Bounds on the charge gap of a C₁₈H₁₄ hydrocarbon with three hexagons in the Hubbard model

The molecule is C₁₈H₁₄, with the SMILES C=Cc1c2ccccc2c(C=C)c2ccccc12. Its 18 carbons, numbered in that order, have one π orbital each, and the 20 bonds are 1–2–…–12, 13–14–15–16–17–18, 3–18, 4–9, 10–13 and 13–18. The Hamiltonian is H = −t Σ hᵢⱼ + U Σ nᵢ↑nᵢ↓, where hᵢⱼ = Σσ (c†ᵢσ cⱼσ + h.c.) hops along a bond. Here t = 1 and U = 2, so energies are in units of t.

E(N) is the lowest energy of this finite lattice model with N π electrons and any spin. We bound Δ = E(19) + E(17) − 2E(18), the model's ionization energy less its electron affinity.

Bounds are rounded outwards (lower ones down, upper ones up). Differences and percentages come from the printed numbers.

The Hückel levels are ±2.517, ±2, ±1.782, ±1.552, ±1 (four times) and ±0.287, so 18 free electrons close a shell below a gap of 0.574. The graph is bipartite, so particle–hole symmetry gives E(19) = E(17) + 2.

energy | N = 17 | N = 18 | N = 19 | second difference
free electrons | −23.989 | −24.276 | −23.989 | 0.574
least interaction energy | 0 | 0 | 2 | 2
best determinant found (upper bounds) | −16.052 | −15.323 | −14.052 | 0.542
matrix-product state (upper bounds) | −17.169 | −16.538 | −15.169 | 0.738

To prove Δ > 0, lower bounds on E(17) and E(19) must add up to more than 2×(−16.538) = −33.076. For each N we minimize ⟨H⟩ over moments for which ⟨A†B⟩ is a positive semidefinite matrix and ⟨A†(Σnᵢ − N)⟩ = 0, averaging over the four permutations of the atoms that preserve H, and verify the dual solution in interval arithmetic. For N = 17 and 19 every multiplet has a member with total Sᶻ = ½, so that is fixed too. Rung 0 draws A and B from 1, cᵢσ, nᵢ, nᵢ↑nᵢ↓, cᵢ↑cᵢ↓ and the spins Sᵢ, and each later rung adds a family, all together with adjoints, spin-rotated images and i ↔ j.

rung | added | most moments | seconds | E(17) ≥ | E(18) ≥ | E(19) ≥ | Δ ≥ | Δ ≤
0 | – | 606 | 1.6 | −23.989 | −24.276 | −21.989 | −12.902 | 16.214
1 | nᵢ↓cᵢ↑ on the 18 atoms | 870 | 2.0 | −18.005 | −17.316 | −16.005 | −0.934 | 2.294
2 | Sᶻᵢcⱼ↑ + S⁻ᵢcⱼ↓ on the 20 bonds | 1968 | 11 | −17.576 | −16.905 | −15.576 | −0.076 | 1.472
3 | nᵢcⱼ↑ on the 20 bonds | 3737 | 75 | −17.528 | −16.883 | −15.528 | 0.020 | 1.428

Rung 3 is the first to prove Δ > 0. By the last, 18 electrons are favoured over both 17 and 19 for every chemical potential between −16.538 + 17.528 = 0.990 and −15.528 + 16.538 = 1.010. The last brackets on the three energies are 0.359, 0.345 and 0.359 wide, which makes that on Δ 1.408 wide, or 191% of the trial states' |Δ|.

Rung 2 gives these bounds when it is told less about the sector.

rung 2 with | E(17) ≥ | E(18) ≥ | E(19) ≥ | Δ ≥ | Δ ≤
no condition on Sᶻ | −17.640 | −16.905 | −15.640 | −0.204 | 1.472
only ⟨Σnᵢ⟩ = N | −17.640 | −16.905 | −15.640 | −0.204 | 1.472

These are some of the last rung's uncertified moments, with the symmetry-averaged trial states' in brackets.

moment | N = 17 | N = 18 | N = 19
⟨n₁⟩ | 0.930 (0.912) | 1.000 (1.000) | 1.071 (1.088)
⟨n₂⟩ | 0.953 (0.952) | 1.000 (1.000) | 1.047 (1.048)
⟨n₃⟩ | 0.901 (0.878) | 1.000 (1.000) | 1.099 (1.122)
⟨n₄⟩ | 0.957 (0.966) | 1.000 (1.000) | 1.043 (1.034)
⟨n₅⟩ | 0.947 (0.952) | 1.000 (1.000) | 1.053 (1.048)
⟨n₆⟩ | 0.954 (0.961) | 1.000 (1.000) | 1.046 (1.039)
Σ⟨nᵢ↑nᵢ↓⟩ | 2.535 (2.813) | 2.971 (3.225) | 3.535 (3.813)

For other values of U rung 2 gives:

U | E(17) | E(18) | E(19) | Δ ≥ | trial Δ | Δ ≤
1 | [−20.415, −20.252] | [−20.214, −20.063] | [−19.415, −19.252] | 0.296 | 0.622 | 0.924
4 | [−13.676, −12.624] | [−12.192, −11.322] | [−9.676, −8.624] | −0.708 | 1.396 | 3.136
8 | [−9.812, −8.239] | [−7.401, −6.388] | [−1.812, −0.239] | 1.152 | 4.298 | 6.324
16 | [−6.949, −5.454] | [−3.971, −3.317] | [9.051, 10.546] | 8.736 | 11.726 | 13.034